Stacking of close-packed layers, with J₁, J₂, J₃ and J₄

An infinite stack of close-packed layers has each layer in position A, B or C, unlike the one below. Let σᵢ = +1 if the step to layer i is A→B, B→C or C→A, and −1 otherwise. The energy is the sum over i of w = −J₁σᵢ₋₁σᵢ − J₂σᵢ₋₂σᵢ − J₃σᵢ₋₃σᵢ − J₄σᵢ₋₄σᵢ. Bound the least energy per layer, E₀, over all sequences, for (J₁, J₂, J₃, J₄) = (−5, −5, 5, 4), (−4, −2, −5, −2) and (−3, −4, −1, −3).

Call a layer h if its two neighbours have the same position, and c otherwise. Then σ changes sign exactly at the h layers, so the letters fix every term. A sequence is a walk v → v′ on 8 states, the last three symbols, and w(x) is the cost of appending x. For any function u, u(v′) − u(v) telescopes, so E₀ ≥ min [w + u(v′) − u(v)] over all steps. Any cycle's mean cost is an upper bound, and the best u reaches the minimum mean cycle.

For (−5, −5, 5, 4), no step is cheaper than appending h to chc, so E₀ ≥ −5 − 5 − 5 − 4 = −19.

v | w(c) | w(h)
ccc | 1 | −1
cch | 9 | −9
chc | 19 | −19
chh | −9 | 9
hcc | 9 | −9
hch | 1 | −1
hhc | 11 | −11
hhh | −1 | 1

Write the state as abd, with c = +1 and h = −1. A linear program finds the best polynomial u of each degree.
Degree 1, 3 coefficients: u = (−5a − 5d)/2 gives E₀ ≥ −9. Then no excess Δ = w + u(v′) − u(v) + 9 is negative:

v | u | Δ(c) | Δ(h)
ccc | −5 | 10 | 13
cch | 0 | 13 | 0
chc | −5 | 33 | 0
chh | 0 | 0 | 23
hcc | 0 | 13 | 0
hch | 5 | 0 | 3
hhc | 0 | 20 | 3
hhh | 5 | 3 | 10

Δ vanishes along hch → chc → hch, which repeats (ch), the polytype 4H with layers ABCB, so E₀ = J₂ − J₄ = −9. No other cycle ties. A cheapest fault, …(ch) hch (ch)…, pays 3 on hch → chh and 3 on hhc → hch, or 6 in all. Now vary J₂ alone. As E₀ is concave, certificates at the crossings and limits (not shown) prove the whole table.

a ground state | E₀ | range
(ch) = 4H | J₂ − 4 | J₂ ≤ −2
(chh) = 9R | (J₂ − 16)/3 | −2 ≤ J₂ ≤ 1
(c) = 3C | −4 − J₂ | J₂ ≥ 1

For (−4, −2, −5, −2), no step is cheaper than appending h to ccc, so E₀ ≥ −4 − 2 − 5 − 2 = −13.

v | w(c) | w(h)
ccc | 13 | −13
cch | −5 | 5
chc | −1 | 1
chh | 9 | −9
hcc | 9 | −9
hch | −1 | 1
hhc | 3 | −3
hhh | 5 | −5

Degree 1, 3 coefficients: u = −2a − 4b − 4d gives E₀ ≥ −5. Then no excess Δ = w + u(v′) − u(v) + 5 is negative:

v | u | Δ(c) | Δ(h)
ccc | −10 | 18 | 0
cch | −2 | 0 | 18
chc | −2 | 0 | 10
chh | 6 | 10 | 0
hcc | −6 | 10 | 0
hch | 2 | 0 | 10
hhc | 2 | 0 | 2
hhh | 10 | 2 | 0

Δ vanishes along hhh → hhh, which repeats (h), the polytype 2H with layers AB, so E₀ = J₁ − J₂ + J₃ − J₄ = −5. The only other such cycle, (cch) = 6H, shares no state with it, so there is no residual entropy. Now vary J₂ alone.

a ground state | E₀ | range
(ch) = 4H | 2 + J₂ | J₂ ≤ −19/2
(cch) = 6H | (J₂ − 13)/3 | −19/2 ≤ J₂ ≤ −2
(h) = 2H | −7 − J₂ | J₂ ≥ −2

For (−3, −4, −1, −3), no step is cheaper than appending h to ccc, so E₀ ≥ −3 − 4 − 1 − 3 = −11.

v | w(c) | w(h)
ccc | 11 | −11
cch | −5 | 5
chc | 3 | −3
chh | 3 | −3
hcc | 5 | −5
hch | 1 | −1
hhc | 9 | −9
hhh | −3 | 3

Karp's algorithm finds the cycle (chhh) = 8H, which gives E₀ ≤ −4. Gaps are relative to the full range of the energy per layer, from the minimum to the maximum mean cycle, 15.
Degree 1, 3 coefficients: u = −b − 2d gives E₀ ≥ −7, a gap of 20%.
Degree 2, 6 coefficients: u = (−4a − 6b − 6d − 5ab − 5bd)/2 gives E₀ ≥ −4. Then no excess Δ = w + u(v′) − u(v) + 4 is negative:

v | u | Δ(c) | Δ(h)
ccc | −13 | 15 | 4
cch | −2 | 4 | 15
chc | 3 | 0 | 5
chh | 4 | 5 | 0
hcc | −4 | 0 | 1
hch | 7 | 1 | 0
hhc | 2 | 7 | 0
hhh | 3 | 0 | 7

Δ vanishes along hhh → hhc → hch → chh → hhh, which repeats (chhh), the polytype 8H with layers ABCBCBAB, so E₀ = (J₁ − J₃ + 2J₄)/2 = −4. No other cycle ties. A cheapest fault, …(chhh) chhchhh (chhh)…, pays 5 on chh → hhc. Now vary J₂ alone.

a ground state | E₀ | range
(ch) = 4H | 3 + J₂ | J₂ ≤ −7
(chhh) = 8H | −4 | −7 ≤ J₂ ≤ 3
(h) = 2H | −1 − J₂ | J₂ ≥ 3